Random springs in a harmonic two-sublattice bcc lattice: the zero-point energy

Atoms of mass 1 (A) and 2 (B) on the infinite two-sublattice bcc lattice (A sites at the corners of cubes and B sites at their centres) have one displacement x each. An A site (1/2 of all) has 8 neighbours, and a B site has 8 neighbours. A bond costs ½K(x_i − x_j)², with K = 1. Independently, with probability 1/2, each bond has its stiffness multiplied by 1/4.
Bound the quantum ground-state energy per atom, e, with ħ = 1.

Bounds and ranges, including those in percent, are rounded outwards (lower ends down, upper ends up). Gaps and other percentages come from the printed bounds.

Let ξ = 1 or 1/4 be the factor on a bond's stiffness, so that ξ_k = ⟨ξᵏ⟩ = 5/8, 17/32, 65/128, 257/512. With D the force-constant matrix in mass-weighted coordinates, e = ½ tr √D per atom. This is 1.18484 to 1.18488 if every ξ = 1, and 0.59242 to 0.59244 if every ξ = 1/4. It is jointly concave in the ξ's and, as a trace norm, jointly convex in their square roots. By Jensen's inequality, the uniform crystal with ξ = 5/8 gives e ≤ 0.9368, and that with ξ = 9/16 = ⟨√ξ⟩² gives e ≥ 0.8886. The latter is also the energy of two pure domains, up to rounding.

At most μ₀ = 1 mode per atom can have ω > 0. The moments μ_k = tr Dᵏ per atom are sums over closed walks on the springs. Staying on one has the weight K(1/m_i + 1/m_j), and stepping to another at the same atom ±K/m. Using one bond j times brings a factor ξ_j:
μ₁ = 6ξ₁ = 15/4
μ₂ = 9ξ₂ + 35ξ₁² = 1181/64
μ₃ = (27/2)ξ₃ + (315/2)ξ₁ξ₂ + 189ξ₁³ = 26955/256
μ₄ = (81/4)ξ₄ + 315ξ₁ξ₃ + (749/4)ξ₂² + 1687ξ₁²ξ₂ + (1833/2)ξ₁⁴ = 5348715/8192

Now 2e sums ω over the modes, and μ_k sums ω²ᵏ. By Hölder's inequality, e ≤ ½√(μ₀μ₁) ≤ 0.9683 and e ≥ ½√(μ₁³/μ₂) ≥ 0.8452. Polynomials that are nonnegative for ω ≥ 0 and have no odd power beyond ω, summed over the modes, do better:
(ω − 1.5)²(ω − 2.5)²(ω² + 8ω + 19.75) = ω⁶ − 20.75ω⁴ + 238.1875ω² − 480ω + 277.734375 ≥ 0, so 960e ≤ 277.734375μ₀ + 238.1875μ₁ − 20.75μ₂ + μ₃, or e ≤ 0.9306.
ω(ω − 1.5)²(ω − 2.5)²(316ω³ + 2528ω² + 7201ω + 7680) = 316ω⁸ − 5597ω⁶ + 36387.25ω⁴ − 129135.9375ω² + 108000ω ≥ 0, so 216000e ≥ 129135.9375μ₁ − 36387.25μ₂ + 5597μ₃ − 316μ₄, or e ≥ 0.9064.

Such polynomials with n double roots need the moments up to μ_2n, and the best roots are Gauss nodes. The moments are exact, from an expansion in the fluctuations of ξ with the listed number of terms.
n | μ_2n/μ_(2n−1) | terms | e ≥ | e ≤ | gap/upper bound | seconds from n − 1 to n
2 | 6.20 | 942 | 0.9094 | 0.9304 | 2.3% | 0.006
3 | 6.79 | 16254 | 0.9212 | 0.9273 | 0.66% | 0.05
4 | 7.18 | 272270 | 0.92387 | 0.92648 | 0.28% | 1
In all, 0.92387 ≤ e ≤ 0.92648.

The random mixture lies 3.9% to 4.3% above two pure domains. At other probabilities, with n = 3:
probability | μ₁ | μ₂ | e ≥ | e ≤ | excess over domains
0.1 | 5.55 | 38.103125 | 1.1336 | 1.1386 | 0.7% to 1.2%
0.25 | 4.875 | 29.996 | 1.0583 | 1.0637 | 2.0% to 2.7%
0.75 | 2.625 | 9.3711 | 0.7658 | 0.7725 | 3.4% to 4.4%
0.9 | 1.95 | 5.103125 | 0.6626 | 0.6683 | 1.6% to 2.6%